How a potential on C2 polarizes the rest of divinylborane

Divinylborane, C₄H₇B, is the planar all-trans zigzag CH₂–CH–BH–CH–CH₂, numbered 1 to 5 in that order. Its chain bonds lie in the yz plane at ±30° to +y, with the even atoms towards +z, and all its angles are 120°. Its bonds, and their symmetric copies, are C1–C2 = 1.35, C2–B3 = 1.55, C–H = 1.09 and B–H = 1.19 Å. Ĥ is the Coulomb Hamiltonian of 4 π electrons (32 more are frozen) in 5 orbitals: π₁² π₂² of Hartree–Fock (RHF) in cc-pVDZ, and the 3 virtual π combinations closest to the STO-3G space. Its rounded integrals define a finite-basis problem, not the continuum one. Energies are in Eh, with totals counted from E(RHF) = −180.202 Eh. The Fock levels are π₁ −0.396 (25% each on C2 and C4), π₂ −0.359, π₃ 0.155 (48% on B3), π₄ 0.296 (26% each on C2 and C4) and π₅ 0.423 (41% on B3). Percentages are uncertified weights of orbitals on atoms and, below, of vectors in excitations i → a of the RHF determinant (only the largest are listed).

ψ is the lowest of 28 ¹A₁ states (in C₂v), with energy E₀. Let O_b be the number of π electrons on atom b, in Löwdin-orthogonalized projections of the valence STO-3G functions. Adding −εO_a to Ĥ, where a is C2, changes ⟨O_b⟩ by εR_b to first order. Bound R_b, first when b is C4. Bounds are rounded outwards. Widths are taken from the printed bounds; other table entries, intermediate steps and diagnostics use unrounded values.

As an exception, the self-response's ratio to the uncoupled one comes from the printed numbers. Its range is rounded outwards.

R_b = 2⟨f|K⁻¹|g⟩, where K = Ĥ − E₀, and f and g are the parts of O_aψ and O_bψ orthogonal to ψ. An untimed diagonalization, then verified, supplies ψ and the gap in K ⪰ Δ for each symmetry in which f has a part:
symmetry | states | lowest state | Δ | f consists of | ‖f‖ | ‖g‖ | ⟨f, g⟩
¹A₁ | 27 | 58% π₁ → π₃ | 0.347 | 46% π₂ → π₄ and 46% π₁ → π₅ | 0.417 | 0.417 | 0.1739
¹B₂ | 22 | 90% π₂ → π₃ | 0.333 | 48% π₁ → π₄ and 44% π₂ → π₅ | 0.4208 | 0.4208 | −0.177

For any x and y, with residuals r = f − Kx and s = g − Ky, J = ⟨f, y⟩ + ⟨x, s⟩ is off by ⟨r|K⁻¹|s⟩. As ‖2K⁻¹ − 1/Δ‖ ≤ 1/Δ, R_b lies in 2J + (⟨r, s⟩ ± ‖r‖‖s‖)/Δ, summed over symmetries (Barnsley–Robinson). With x = y = 0 this is (0.1739 ± 0.4170×0.4170)/0.347 + (−0.1770 ± 0.4208×0.4208)/0.333 ≈ [−1.07, 1.01]. Taking x = f/ω, with f's mean excitation energy ω = 0.533 and 0.524, and y likewise, gives −0.0238 + (0.003789 ± 0.06155×0.06155)/0.347 + (−0.002950 ± 0.05431×0.05431)/0.333 ≈ [−0.042, −0.001]. Later rows make J stationary in larger spaces: the span of O_cψ over all atoms c, or excitations of the determinant. Widths are relative to the uncertified R_b = −0.0218.
x and y | dimension | ms | 2J | centre shift | ± | R_b | relative width | R_a
x = y = 0 | 0 | 2 | 0 | −0.03 | 1.033 | [−1.07, 1.01] | 9540% | [0.00, 2.07]
x ∝ f, y ∝ g | 2 | 2 | −0.0238 | 0.0021 | 0.0198 | [−0.042, −0.001] | 188% | [1.328, 1.369]
span of all O_cψ | 4 | 2 | −0.024 | 0.0013 | 0.016 | [−0.039, −0.006] | 151% | [1.333, 1.366]
singles | 6 | 2 | −0.031 | 0.01 | 0.226 | [−0.25, 0.21] | 2110% | [1.19, 1.66]
up to doubles | 27 | 2 | −0.032 | 0.013 | 0.185 | [−0.21, 0.17] | 1740% | [1.24, 1.62]
up to triples | 43 | 2 | −0.0217 | −0.0005 | 0.0066 | [−0.029, −0.015] | 64% | [1.347, 1.361]

The 4 vectors made from the correlated ψ give an interval 12 times narrower than the 27 excitations of the determinant.

For all atoms, beside the uncertified sum over uncoupled RHF orbitals:
b | bonds from C2 | ⟨f, g⟩ | uncoupled | x ∝ f, y ∝ g | span of all O_cψ | up to triples | first of all the trial spaces to fix the sign
C2 | 0 | 0.3510 | 1.413 | [1.328, 1.369] | [1.333, 1.366] | [1.347, 1.361] | x ∝ f, y ∝ g
C1 | 1 | −0.2859 | −1.326 | [−1.169, −1.112] | [−1.160, −1.129] | [−1.151, −1.140] | x ∝ f, y ∝ g
B3 | 1 | −0.0644 | −0.085 | [−0.234, −0.191] | [−0.226, −0.192] | [−0.220, −0.206] | x ∝ f, y ∝ g
C4 | 2 | −0.0031 | 0.003 | [−0.042, −0.001] | [−0.039, −0.006] | [−0.029, −0.015] | x ∝ f, y ∝ g
C5 | 3 | 0.0025 | −0.006 | [−0.005, 0.053] | [0.011, 0.042] | [0.021, 0.032] | span of all O_cψ

Alternation of the sign with the number of bonds provably fails at C4 and C5. The uncoupled estimate has the wrong sign at C4 and C5. By the best bounds on R_a, the self-response is 0.95 to 0.97 times the uncoupled one.